Is there a gap in a qutrit chain with the moves 01 ↔ 21, 10 ↔ 12 and 11 ↔ 22?

Each site of an infinite chain has the states |0⟩, |1⟩, |2⟩, and H = Σhᵢ, where hᵢ acts on 2 consecutive sites as P₁ + P₂ + P₃ + P₄, with orthogonal projectors on
P₁: 2|01⟩ − |21⟩
P₂: 2|10⟩ + |12⟩
P₃: 3|11⟩ − 2|22⟩
P₄: |02⟩
Bound Δ, the infimum of the positive spectrum over all finite defects and domain walls between zero-energy states.

All bounds are rounded outwards (lower ones down, upper ones up). The percentage width comes from the printed bounds, as does the percentage after “at least”, which is rounded down.

Up to period 3, the repeating pattern on which no term acts is 0.

Upper bounds. H maps a finite defect in such patterns only to other shapes and positions of it, and any positive level among these is at least Δ. A search of hundreds of defects for low levels gave these examples:
- …000 101 000…, …000 2101 000…, …000 1012 000… and …000 21012 000… form a closed class, which stays in place. On it 5H = [[16,−2,2,0], [−2,18,0,2], [2,0,13,−2], [0,2,−2,15]]. Here the lowest level is (13 − √5)/5 ≤ 2.153.
- …000 2 000… cannot move. On it H = 1.
- …000 1 000…, …000 21 000…, …000 12 000… and …000 212 000… form a closed class, which stays in place. On it 5H = [[8,−2,2,0], [−2,10,0,2], [2,0,5,−2], [0,2,−2,7]]. Here the lowest level is (5 − √5)/5 ≤ 0.5528.

On 3 sites, h₁+h₂ splits the strings on which it acts into connected classes:
001 021: [[4,−2], [−2,6]]/5, characteristic polynomial 5x² − 10x + 4, eigenvalues (5 − √5)/5, (5 + √5)/5
002 (and 2 more with this spectrum): 1
010 012 210 212: [[8,2,−2,0], [2,5,0,−2], [−2,0,5,2], [0,−2,2,2]]/5, eigenvalues 0, 1 (×2), 2
011 022 110 112 211 220 222: [[97,−30,0,0,−26,0,0], [−30,85,0,0,0,0,0], [0,0,97,26,0,−30,0], [0,0,26,58,0,0,−30], [−26,0,0,0,58,0,−30], [0,0,−30,0,0,20,0], [0,0,0,−30,−30,0,40]]/65, eigenvalues 0.0139, 0.160, 0.670, 1, …
100 120: [[4,2], [2,1]]/5, eigenvalues 0, 1
101 121: [[8,0], [0,2]]/5, eigenvalues 2/5, 8/5
102 111 122 201 221: [[117,0,26,0,0], [0,90,−30,0,−30], [26,−30,33,0,0], [0,0,0,52,−26], [0,−30,0,−26,33]]/65, characteristic polynomial (x − 1)(4225x⁴ − 16900x³ + 19425x² − 5050x + 144), eigenvalues 0.0325, 0.317, 1, 1.68, …

Lower bounds. Let εₘ be the least nonzero level of m consecutive terms with open ends. Terms more than 1 apart commute, so their products are ≥ 0, and ‖h‖ ≤ 1. Squaring the block and adding its translates, as Knabe did, then gives Δ ≥ (mεₘ − 1)/(m − 1), which no length below makes positive. More flexibly, a semidefinite program makes Σᵢⱼhᵢhⱼ/(m − |i − j|) − γΣhᵢ/m + Y⊗1 − 1⊗Y ≥ 0 on the block, where Y acts on the excited states of m − 1 terms, within each class of strings that they connect. Over all translates Y cancels and only distant products are missing, so H² ≥ γH and Δ ≥ γ.
m | largest matrix | εₘ ≥ | in the class of | unknowns in Y | γ | seconds
2 | 7 | 0.0139 | 011 | 4 | fails (≈ −0.80) | 0.02
3 | 25 | 0.0411 | 0011 | 59 | 0.0237 | 0.07
4 | 73 | 0.0549 | 00011 | 533 | 0.225 | 0.3
5 | 220 | 0.0554 | 001011 | 5045 | 0.338 | 33

What mattered at m = 4. Each version of that inequality is limited by a worst block state (uncertified), whose products at distance 0, 1, … add up to about the best γ, in units of its energy. With Y = 0 it has 25, 50, 23, 2% of its energy on successive terms, whereas Y forces equal shares.
version | % of its energy in the leading parts of h | products by distance | γ
Y = 0 | P₃: 59, P₂: 35, P₁: 4, P₄: 2 | 1.000, −1.293, 0.061, 0.002 | none
no products beyond distance 1 | P₂: 34, P₃: 28, P₄: 23, P₁: 15 | 1.000, −1.123 | none
full | P₂: 37, P₃: 28, P₄: 20, P₁: 15 | 1.000, −1.022, 0.197, 0.051 | 0.225

So 0.338 ≤ Δ ≤ 0.5528, a width of 39% of the upper bound. The level ε₅ ≤ 0.0555, with 34, 44, 17, 5, ≈0% of its energy on successive terms, lies at least 83% below Δ: the ends put it inside the bulk gap.